Lehmann's bounds on two ¹Σ⁺ levels of NeO¹⁶⁺ at R = 0.8 bohr

Two electrons move in the continuum around fixed nuclei: Ne and O are a distance R apart, where R = 0.8. In atomic units Ĥ = h₁ + h₂ + 1/r₁₂, with h = −∇²/2 − 10/r_Ne − 8/r_O. Energies omit the nuclear repulsion, 80/0.8 = 100. The point group is C∞v, of whose rotations about the z axis only multiples of 45° are used to sort the states. In the sector ¹Σ⁺ (totally symmetric), the levels are E₀ ≤ E₁ ≤ …, with each multiplet counted once. Enclose the lowest few together.

Energy bounds are rounded outwards (lower ones and ρ down, upper ones up), and certified gaps are rounded up. The height above E₀ and its percentage come from the printed bounds.

The states of h below −10.3 are counted by the eigenvalues above 1 of its Birman–Schwinger kernel. Expanding that in 1300 Sturmians, with a bound on the rest, shows that eigenvalue number 19 is at most 0.978, so there are only 18: 8×σ + 4×π + δ. Gaussian orbitals |i⟩ approximate those, and 2×π + 4×σ more allow for correlation. Bounds on their residuals prove h ≥ Σ eᵢ|i⟩⟨i| − 10.3(1 − P), where P projects on all 26. These are the main ones used below, with their radius about the centre of charge, their mean inverse distance from each kind of centre (which shows where they sit) and their e:

orbital | √⟨r²⟩ | ⟨1/r_Ne⟩ | ⟨1/r_O⟩ | e
1σ | 0.390 | 9.99 | 1.26 | −60.119
2σ | 0.479 | 1.30 | 7.93 | −44.659
3σ | 0.432 | 2.65 | 2.37 | −25.005
4σ | 0.77 | 2.62 | 0.98 | −19.878
5σ | 0.90 | 1.04 | 2.18 | −16.738
6σ | 0.77 | 1.75 | 1.83 | −12.829

Without repulsion a configuration has its bare energy, the sum of its e. A state with an electron outside P is only known to lie above −60.119 − 10.3 = −70.419, a ceiling on every bound from these orbitals. Bazley's projection restores part of the repulsion: by Cauchy–Schwarz, 1/r₁₂ is at least the operator that is (Q r₁₂ Q)⁻¹ on a set Q of configurations and 0 elsewhere, so that replacement lowers every level.

Alone in Q, a configuration is lifted by 1/⟨r₁₂⟩, which is less than its true ⟨1/r₁₂⟩, while the others stay at their bare energies. The lowest few are:

sector | configuration | bare | ⟨r₁₂⟩ | bare + 1/⟨r₁₂⟩ | ⟨1/r₁₂⟩
¹Σ⁺ | (1σ)² | −60.119 − 60.119 = −120.238 | 0.2193 | −115.68 | 6.24
¹Σ⁺ | 1σ 2σ | −60.119 − 44.659 = −104.778 | 0.8072 | −103.54 | 1.31
¹Σ⁺ | (2σ)² | −44.659 − 44.659 = −89.318 | 0.2776 | −85.72 | 4.95
¹Σ⁺ | 1σ 3σ | −60.119 − 25.005 = −85.124 | 0.5247 | −83.22 | 2.64
¹Σ⁺ | 1σ 4σ | −60.119 − 19.878 = −79.997 | 0.5520 | −78.19 | 2.54
¹Σ⁺ | 1σ 5σ | −60.119 − 16.738 = −76.857 | 1.112 | −75.96 | 1.04
¹Σ⁺ | 1σ 6σ | −60.119 − 12.829 = −72.948 | 0.8057 | −71.71 | 1.76

That projection supplies a ρ ≤ Eₙ. Take the lowest n Ritz functions ψ of K correlated Gaussians, with upper bounds λ and residuals r = (Ĥ − λ)ψ. If their matrix of (Ĥ − x)(Ĥ − ρ) has k negative eigenvalues, then at least k levels lie between x and ρ, so Eₙ₋ₖ > x. That is Lehmann's bound. Even with half its kinetic energy, h is certified to stay above −125. So with T the electrons' kinetic energy and any s > 0, Ĥ + c ≥ (T + s)/2 for c = 250 + s/2. Dividing the product by Ĥ + c gives a weighted bound, in which (ρ + c)μ takes the place of ‖r‖² when x is near λ, for a certified μ ≥ 2⟨r|(T + s)⁻¹|r⟩. For comparison, "one by one" estimates the gap from applying that to single functions from the top down, each taking as its ρ the better of the result for the level above and Bazley's bound on it.

¹Σ⁺ has 12·13/2 (σ⊗σ) + 6·7/2 (π⊗π) + 1·2/2 (δ⊗δ) = 100 configurations. With Q made from the lowest orbitals:

orbitals | size of Q | E₀ ≥ | E₁ ≥ | E₂ ≥
1 | 1 | −115.678 | −104.778 | −89.318
2 | 3 | −115.671 | −103.535 | −85.709
3 | 6 | −115.590 | −103.511 | −85.608
5 | 7 | −115.583 | −103.510 | −85.607
8 | 13 | −115.497 | −103.505 | −85.592
12 | 25 | −115.473 | −103.498 | −85.505
18 | 47 | −115.432 | −103.495 | −85.475
22 | 71 | −115.335 | −103.484 | −85.257
26 | 100 | −114.831 | −103.477 | −84.988

Take n = 2, ρ = −84.99, s = 50 and c = 275. In brackets is each Ritz value's gap to its weighted lower bound, with both rounded outwards:

K | λ₀ | λ₁ | seconds
8 | −113.190 (10.578) | −102.384 (18.107) | 0.4
16 | −113.904 (1.693) | −103.237 (3.194) | 0.8
32 | −113.997 (0.166) | −103.354 (0.445) | 1.8
64 | −114.005 (0.015) | −103.371 (0.032) | 4.0
128 | −114.00663 (0.00092) | −103.3724 (0.0024) | 12
256 | −114.006679 (0.000085) | −103.37248 (0.00037) | 42

At K = 256, the certified gaps compare with the estimates from the matrix's diagonal alone:

level | ‖r‖²/(ρ − λ) | unweighted gap | μ(ρ + c)/(ρ − λ) | weighted gap | one by one
E₀ | 51.5/29.016679 ≈ 1.8 | 1.8 | 1.28×10⁻⁵·190.01/29.016679 ≈ 8.4×10⁻⁵ | 0.000085 | 0.00021
E₁ | 46.9/18.38248 ≈ 2.6 | 2.6 | 3.52×10⁻⁵·190.01/18.38248 ≈ 0.00036 | 0.00037 | 0.00036

level | leading configurations (uncertified) | best enclosure | height above E₀
E₀ | (1σ)² over 99% | [−114.006764, −114.006679] | —
E₁ | 1σ 2σ over 99% | [−103.37285, −103.37248] | [10.633829, 10.634284] (±0.0021%)